Sturmian bounds for Li₅H₅¹⁹⁺ as a pentagon with spokes

Nuclei 1–5 (charge 3) are at height z = 0, 0.51 from the z axis, at azimuths 0°, 72°, …, 288°; nuclei 6–10 (charge 1) are at height z = 0, 0.87 from the z axis, at azimuths 0°, 72°, …, 288°. They are held fixed. An electron in ℝ³, at distances r₁, …, r₁₀ from them, has H = −½Δ − 3/r₁ − … − 3/r₅ − 1/r₆ − … − 1/r₁₀ in atomic units. We enclose its ground energy E.

Bounds are rounded outwards (lower ones down, upper ones up), and the ratios Mv/v up for E's lower bound and down for its upper one. Gaps and percentages of −E come from the printed bounds.

The point group D₅h makes the sites within {1–5} and {6–10} equivalent. The table gives the distances Rᵢⱼ, the potential of the other charges Zⱼ, and ⟨H⟩ (rounded up) in each nucleus's own 1s orbital. Distances, overlaps and matrices are shown rounded, but used unrounded.
site | to 1–5 | to 6–10 | Σ Zⱼ/Rᵢⱼ | 1s energy
1 | 0.5995 (×2), 0.970 (×2) | 0.36, 0.862 (×2), 1.32 (×2) | 22.8 | −25.7
6 | 0.36, 0.862 (×2), 1.32 (×2) | 1.02 (×2), 1.65 (×2) | 23.0 | −14.2
Site 1 gives E ≤ −25.7, and merging all 20 units of charge gives E ≥ −200.

In the inner product of −½Δ + k²/2, k/rᵢ = Σₙ Pᵢₙ/n, where Pᵢₙ projects on the n² Sturmians of shell n about site i (hydrogen orbitals, all with exponent k). So H ≥ −k²/2 exactly when K = Σ ZᵢPᵢₙ/n is at most k (Birman–Schwinger). Past shell N, replacing 1/n by 1/(N+1) raises K and gives a lower bound on E, while replacing it by 0 gives an upper bound. As Σₙ Pᵢₙ = 1, either leaves a finite matrix.

For N = 1, K ≤ 10 + ½Σ ZᵢPᵢ₁, and that sum's nonzero eigenvalues are those of Mᵢⱼ = S(Rᵢⱼ)Zⱼ, with the overlap S(R) = (1+kR)e^(−kR). For a positive v, the top one lies between the least and greatest (Mv)ᵢ/vᵢ (Collatz–Wielandt). At k = 11.7, S(0.36) = 0.077, S(0.5995) = 0.0072 and the rest are under 0.0005. Here are M, with its columns summed over equivalent sites, and a v:
M | 1–5 | 6–10 | v | Mv/v
1 | 3.044 | 0.078 | 1 | 3.123
6 | 0.234 | 1.000 | 1 | 1.235
So K ≤ 10 + 3.123/2 ≤ 11.7, and E ≥ −68.445.
For the upper bound, K ≥ Σ ZᵢPᵢ₁. At k = 4.8, S(0.36) = 0.485, S(0.5995) = 0.218, S(0.862) = 0.082, S(0.970) = 0.054, S(1.02) = 0.044, S(1.32) = 0.013 and S(1.65) = 0.0032. Here are M, with its columns summed over equivalent sites, and a v:
M | 1–5 | 6–10 | v | Mv/v
1 | 4.631 | 0.675 | 2 | 4.968
6 | 2.025 | 1.094 | 1 | 5.143
So K reaches 4.968 ≥ 4.8, and E ≤ −11.52.

For N = 2, K ≤ 20/3 + Σ Zᵢ(2Pᵢ₁/3 + Pᵢ₂/6). The ground state is positive, hence symmetric, which leaves 6 functions: the 1s, the 2s and the 2p that points away from the centroid, each summed over equivalent sites and divided by the root of their number. With w = kR, overlaps along a bond are e^(−w) times −2w²/3 (1s, 2s), 1+w−2w²/3+w³/3 (2s, 2s), 2w(1+w)/3 (1s, facing 2p), w(1+w−w²)/3 (2s, facing 2p), 1+w−w³/3 (parallel 2pσ) and 1+w+w²/3 (2pπ). At k = 9, let G be the Gram matrix, and d be 9 − 20/3 divided by 2Zᵢ/3 or Zᵢ/6. Then G ≤ diag(d) proves K ≤ k.
G | 1s on 1–5 | 2s on 1–5 | 2p on 1–5 | 1s on 6–10 | 2s on 6–10 | 2p on 6–10 | d
1s on 1–5 | 1.061 | −0.192 | −0.140 | 0.174 | −0.310 | −0.392 | 7/6
2s on 1–5 | −0.192 | 1.415 | 0.277 | −0.310 | 0.449 | 0.366 | 14/3
2p on 1–5 | −0.140 | 0.277 | 1.303 | 0.347 | −0.226 | −0.229 | 14/3
1s on 6–10 | 0.174 | −0.310 | 0.347 | 1.002 | −0.011 | −0.008 | 3.5
2s on 6–10 | −0.310 | 0.449 | −0.226 | −0.011 | 1.044 | 0.028 | 14
2p on 6–10 | −0.392 | 0.366 | −0.229 | −0.008 | 0.028 | 1.023 | 14
diag(d) − G has the positive pivots 0.106, 2.90, 3.08, 2.08, 11.4 and 10.3, so E ≥ −40.5.

More shells, with k tuned, give these bounds in interval arithmetic. Only functions invariant under D₅h are needed, as the ground state is positive.
N | functions | tail 20/(N+1) | lower | upper | gap/(−E) | time
1 | 2 | 10 | −66.5 | −11.9 | 183% | 30 ms
2 | 6 | 20/3 | −39.8 | −17.9 | 73% | 30 ms
3 | 14 | 5 | −32.5 | −23.6 | 30% | 20 ms
4 | 26 | 4 | −30.7 | −27.1 | 12% | 30 ms
6 | 68 | 20/7 | −30.02 | −29.42 | 2.0% | 30 ms
8 | 140 | 20/9 | −29.92 | −29.71 | 0.70% | 60 ms
12 | 406 | 20/13 | −29.868 | −29.811 | 0.19% | 0.3 s
16 | 888 | 20/17 | −29.857 | −29.832 | 0.084% | 1.2 s
20 | 1650 | 20/21 | −29.853 | −29.839 | 0.047% | 5.1 s
From N = 12 to 20 the gap falls like N^−2.7. The upper bound passes site 1's −25.7 by N = 4. An uncertified Ritz calculation in 511 Gaussians gives −29.848.

A cut only misprices the weight beyond it. Here, uncertified, are the N = 20 trial state's weights ⟨Pᵢₙ⟩ in percent, the Gaussians' ⟨1/rᵢ⟩ = −∂E/∂Zᵢ, and the same derivative of the N = 2 lower bound.
site | n=1 | 2 | 3 | 4 | 5 | 6 | n>6 | ⟨1/rᵢ⟩ | at N=2
1 | 14.7 | 22.4 | 27.2 | 21.1 | 9.0 | 2.7 | 2.9 | 1.97 | 3.74
6 | 1.4 | 8.3 | 19.8 | 25.2 | 21.6 | 12.9 | 10.8 | 1.21 | 2.75
So ⟨−½Δ⟩ ≈ −29.85 + 15×1.97 + 5×1.21 ≈ 5.8. Cutting only some sites from 16 shells to 2 drops the lower bound from −29.86 to −34.56 for {1–5} (16% of −E) and −32.29 for {6–10} (8.1%).

Changing the charge of {1–5}, at N = 16:
charge | E
0.75 | [−9.3772, −9.3756]
1.5 | [−15.7175, −15.7130]
2.25 | [−22.604, −22.591]
3 | [−29.857, −29.832]
3.75 | [−37.406, −37.360]
4.5 | [−45.230, −45.145]
E is concave in it, with slope −5⟨1/r₁⟩. So the chords from 3 to 2.25 and 3.75 prove 1.9 ≤ ⟨1/r₁⟩ ≤ 2.02.